An electron in a plane with charges 4 and −3 at a separation of 0.2: a lower bound from the local energy, built term by term

An electron moves in the xz plane around two fixed point charges on the z axis: A, of charge 4, at z = −0.1, and B, of charge −3, at z = 0.1. Its distances are a from A and b from B. E is the ground-state energy. In atomic units, without the constant Coulomb energy between A and B,
  H = −∇²/2 + V, with V = 3/b − 4/a.
A large variational calculation gives E ≈ −16.9386 (computed), and the continuum starts at 0. The task is to prove a lower bound without a basis set.

The configurations are |a − b| ≤ 0.2 ≤ a + b. Let c = (a² + b² − 0.04)/(2ab), the cosine of the angle between the directions to A and B. The lowest state is unique and has no nodes, so it is a function of a and b. With Δ = ∇²,
  |∇a|² = 1, |∇b|² = 1, ∇a·∇b = c, Δa = 1/a, Δb = 1/b.

The local energy of φ = exp(−S) is
  W = Hφ/φ = V + ΔS/2 − |∇S|²/2.
For any state ψ of this form, integration by parts gives ⟨ψ|H − W|ψ⟩ = ∫|∇ψ − ψ∇φ/φ|²/2 ≥ 0, so E ≥ inf W (Barta's inequality). Here S must be finite inside the region. It may have cusps, but no kink across a line, which would add a delta function to W. W is concave in the coefficients of S, so optimizing them is a convex problem with one constraint for each configuration, and only a few constraints are active. Adding a multiple of f to S changes W at the rate Δf/2 − ∇S·∇f. It can raise the best bound by at most its coefficient times the sum of these rates, weighted by the active constraints' Lagrange multipliers. Limits are for ε → 0⁺. Where W diverges, the constraint is that its leading coefficient is not negative, and the rates are those of that coefficient. The rates use the printed coefficients. Multipliers and optimized values are only computed. The multipliers add up to 1, apart from those where W diverges, and negligible ones are left out. “Proved” means that W ≥ the bound, with its denominators cleared, was verified rigorously for all configurations by Bernstein subdivision. Proved bounds are rounded down, and the gaps and their percentages come from the bounds and E as printed.

Start with S = αa + βb, for which
  W = (α − 8)/(2a) + (β + 6)/(2b) − α²/2 − β²/2 − αβc.
With β = −1 and α = 8.1, E ≥ −25.3 is proved, which leaves a gap of 8.4 to the computed E.
At the optimum, the active constraints are:
  (1) a = 1/ε, b = 1/ε + 0.2 (far away, on the axis, on the side of A): W → −α²/2 − αβ − β²/2, multiplier 0.62
  (2) a = 0.024, b = 0.176 (between A and B, on the side of A): W = −α²/2 + αβ − β²/2 + 125α/6 + 125β/44 − 9875/66, multiplier 0.38
Constraint (2) lies on a = 0.1 + 0.5ℓ, b = 0.1 − 0.5ℓ for some ℓ, where
  W = −(α − β)²/2 + 5(α − 8)/(1 + 5ℓ) + 5(β + 6)/(1 − 5ℓ).

Each new term comes from a scan of simple ones, with constants sized from the variational wave function. Every candidate in turn is added, with all the coefficients roughly optimized, and one is picked by how much of the gap it closes, with a penalty for a long Δf. The other candidates shown are sampled afterwards, favouring those that gain, but leaving out any that beat it or nearly tie. Pairs of the candidates shown are tried too, though some may be skipped. A pair is kept only if it looks clearly better than those tried that include the term picked and have no tiny coefficient. The search also tries dropping a term that it added earlier, or changing any constant in it. These tries are reported only when they are adopted.

Round 1. About 60 candidates are tried for a term γf, including these:
  f = ln(0.1 + b²), Δf = 40/(1 + 10b²)².
  f = a/(0.3 + b), Δf = 1/(a(0.3 + b)) − a/(b(0.3 + b)²) − 2c/(0.3 + b)² + 2a/(0.3 + b)³.
  f = ab, Δf = a/b + b/a + 2c. It makes ε²W → −2γ² at a = 1/ε + 0.2, b = 1/ε, so γ = 0.
  f = ln(0.03 + b²), Δf = 4/(0.03 + b²) − 4b²/(0.03 + b²)².
With all the coefficients optimized again:
  f | rates at (1), (2) | weighted sum | best γ | bound
  ln(0.1 + b²) | 0, 36 | 14 | 0.60 | −22.2
  a/(0.3 + b) | 0, 28 | 11 | 0.67 | −18.5
  ln(0.03 + b²) | 0, 69 | 26 | 0.34 | −20.7
Keep a/(0.3 + b), so that S = αa + βb + γa/(0.3 + b).
With γ = 0.7, β = −0.65 and α = 6.65, E ≥ −18.5 is proved, which leaves a gap of 1.6.
At the optimum, the active constraints are:
  (1) a = 0.087, b = 0.238 (on the side of A): multiplier 0.868
  (2) a = 0.024, b = 0.176 (between A and B, on the side of A): multiplier 0.13
  (3) a = 1/ε, b = 1/ε + 0.2 (far away, on the axis, on the side of A): W → −α²/2 − αβ − β²/2, multiplier 0.002

Round 2. About 60 candidates are tried for a term δf, including these:
  f = a/(0.1 + b), Δf = 1/(a(0.1 + b)) − a/(b(0.1 + b)²) − 2c/(0.1 + b)² + 2a/(0.1 + b)³.
  f = ln(0.3 − a + b), Δf = −1/(a(0.3 − a + b)) + 1/(b(0.3 − a + b)) + 2(c − 1)/(0.3 − a + b)².
  f = b/(0.5 + a), Δf = 1/(b(0.5 + a)) − b/(a(0.5 + a)²) − 2c/(0.5 + a)² + 2b/(0.5 + a)³.
  f = 1/(a² + b²), Δf = −8/(a² + b²)² + 8a²/(a² + b²)³ + 8b²/(a² + b²)³ + 16abc/(a² + b²)³.
  f = ln(0.1 + b), Δf = 1/(b(0.1 + b)) − 1/(0.1 + b)².
  f = ln(0.1 + a + b), Δf = 1/(a(0.1 + a + b)) + 1/(b(0.1 + a + b)) − 2(1 + c)/(0.1 + a + b)².
  f = ln(0.3 + b), Δf = 1/(b(0.3 + b)) − 1/(0.3 + b)².
With all the coefficients optimized again:
  f | rates at (1), (2), (3) | weighted sum | best δ | bound
  a/(0.1 + b) | −6.6, 54, 0 | 1.3 | no gain (meaning under about 1% of what is left to gain)
  ln(0.3 − a + b) | −2.0, −10, 0 | −3.0 | −0.43 | −17.23
  b/(0.5 + a) | −2.2, 19, 0 | 0.56 | 0.38 | −18.32
  1/(a² + b²) | 1100, −3800, 0 | 460 | 0.00020 | −18.41
  ln(0.1 + b) | −9.4, 36, 0 | −3.5 | −0.14 | −18.08
  ln(0.1 + a + b) | −17, 79, 0 | −4.5 | −0.16 | −17.80
  ln(0.3 + b) | −4.9, 22, 0 | −1.4 | −0.38 | −18.12
Keep ln(0.3 − a + b), so that S = αa + βb + γa/(0.3 + b) + δ ln(0.3 − a + b).
With δ = −0.43, γ = 0.652, β = 0.035 and α = 5.836, E ≥ −17.24 is proved, which leaves a gap of 0.30.
At the optimum, the active constraints are:
  (1) a = 0.1, b = 0.3 (on the axis, on the side of A): multiplier 0.68
  (2) a = 0.08, b = 0.12 (between A and B, on the side of A): multiplier 0.27
  (3) a = 1/ε + 0.2, b = 1/ε (far away, on the axis, on the side of B): W → −α²/2 − αβ − β²/2, multiplier 0.05
  (4) a = ε, b = 0.2 + ε (at A): εW → α/2 + γ − δ − 4, multiplier 5
Constraint (1) lies on a = b − 0.2, where
  W = (β + 2δ + 6)/(2b) + 5γ/(2(0.3 + b)(5b − 1)) − γ(5b − 1)/(10b(0.3 + b)²) − γ/(0.3 + b)² + γ(5b − 1)/(5(0.3 + b)³) + 5(α − 2δ − 8)/(2(5b − 1)) − (α + β + γ/(0.3 + b) − 0.2γ(5b − 1)/(0.3 + b)²)²/2.

Round 3. About 55 candidates are tried for a term ηf, including these:
  f = a²/(0.05 + a), Δf = 4/(0.05 + a) − 5a/(0.05 + a)² + 2a²/(0.05 + a)³.
  f = ln(0.05 + a), Δf = 1/(a(0.05 + a)) − 1/(0.05 + a)².
  f = a/(a + b), Δf = −(a − b)/(25ab(a + b)³).
  f = (a − b)², Δf = 8 − 2a/b − 2b/a − 4c.
  f = 1/(a + b), Δf = −1/(a(a + b)²) − 1/(b(a + b)²) + 4(1 + c)/(a + b)³.
  f = ln(0.3 + b).
With all the coefficients optimized again:
  f | rates at (1), (2), (3), (4) | weighted sum | best η | bound
  a²/(0.05 + a) | −0.84, −2.2, −5.9, 0 | −1.5 | −0.016 | −17.220
  ln(0.05 + a) | −34, −60, 0, 10 | 11 | 0.0010 | −17.226
  a/(a + b) | −6.4, −40, 0, 2.5 | −2.7 | −0.0041 | −17.229
  (a − b)² | −1.3, 5.5, 0, −0.2 | −0.40 | −0.092 | −17.195
  1/(a + b) | 110, −260, 0, −13 | −60 | −0.00058 | −17.216
  ln(0.3 + b) | −9.9, 31, 0, 0 | 1.6 | 0.065 | −17.162
Keep ln(0.3 + b), so that S = αa + βb + γa/(0.3 + b) + δ ln(0.3 − a + b) + η ln(0.3 + b).
With η = 0.07, δ = −0.495, γ = 0.581, β = 0.011 and α = 5.848, E ≥ −17.17 is proved, which leaves a gap of 0.23.
At the optimum, the active constraints are:
  (1) a = 0.12, b = 0.244 (on the side of A): multiplier 0.85
  (2) a = 0.09, b = 0.11 (between A and B, on the side of A): multiplier 0.09
  (3) a = 1/ε + 0.2, b = 1/ε (far away, on the axis, on the side of B): W → −α²/2 − αβ − β²/2, multiplier 0.06
  (4) a = ε, b = 0.2 + ε (at A): εW → α/2 + γ − δ − 4, multiplier 7
  (5) a = 0.2 + ε, b = ε (at B): εW → β/2 − 10γ/9 + 5δ + 5η/3 + 3, multiplier 0.29

Round 4. About 45 candidates are tried for a term ζf, including these:
  f = (a − b)²/(0.05 + (a − b)²), Δf = 8(1 + 10a − 10b)(1 − 10a + 10b)(1 − 10a² + 20ab − 10b²)/(5ab(1 + 20a² − 40ab + 20b²)³).
  f = (a − b)².
  f = a²/(0.01 + a²), Δf = 4/(0.01 + a²) − 12a²/(0.01 + a²)² + 8a⁴/(0.01 + a²)³.
  f = b/(0.05 + a), Δf = 1/(b(0.05 + a)) − b/(a(0.05 + a)²) − 2c/(0.05 + a)² + 2b/(0.05 + a)³.
  f = ab/(a + b), Δf = −(2ab − 25a⁴ − 25a³b − 25ab³ − 25b⁴)/(25ab(a + b)³).
With all the coefficients optimized again:
  f | rates at (1), (2), (3), (4), (5) | weighted sum | best ζ | bound
  (a − b)²/(0.05 + (a − b)²) | 5.8, 92, 0, −1.2, −1.2 | 4.5 | 0.0037 | −17.151
  (a − b)² | 1.29, 4.80, 0, −0.2, −0.2 | 0.071 | no gain
  a²/(0.01 + a²) | −36, −51, 0, 0, 0 | −35 | −0.0024 | −17.099
  b/(0.05 + a) | 48, 230, 0, −40, 2 | −220 | −0.00016 | −17.139
  ab/(a + b) | −2.4, −3.4, −2.9, 0.5, 0.5 | 1.1 | 0.027 | −17.143
Keep a²/(0.01 + a²), so that S = αa + βb + γa/(0.3 + b) + δ ln(0.3 − a + b) + η ln(0.3 + b) + ζa²/(0.01 + a²).
With ζ = −0.0024, η = 0.06, δ = −0.488, γ = 0.604, β = 0.023 and α = 5.82, E ≥ −17.106 is proved, which leaves a gap of 0.17.

So far, S = 5.82a + 0.023b + 0.604a/(0.3 + b) − 0.488 ln(0.3 − a + b) + 0.06 ln(0.3 + b) − 0.0024a²/(0.01 + a²)
gives E ≥ −17.106. The gap is 2.0% of the first one, and 0.99% of the binding energy. Optimized, all the terms give −17.099, and leaving out one that was added earlier would give:
  without a/(0.3 + b): −18.9
  without ln(0.3 − a + b): −18.12
  without ln(0.3 + b): −17.20

The search went further. Those steps are left out, as each gained little or was not proved, but they did lead to a better bound. The best one proved is E ≥ −17.081, which leaves a gap of 0.14, and comes from
  S = 5.762a + 0.047b + 0.616a/(0.3 + b) − 0.537 ln(0.3 − a + b) + 0.095 ln(0.3 + b) − 0.003a²/(0.01 + a²) − 0.02a/(0.1 + b).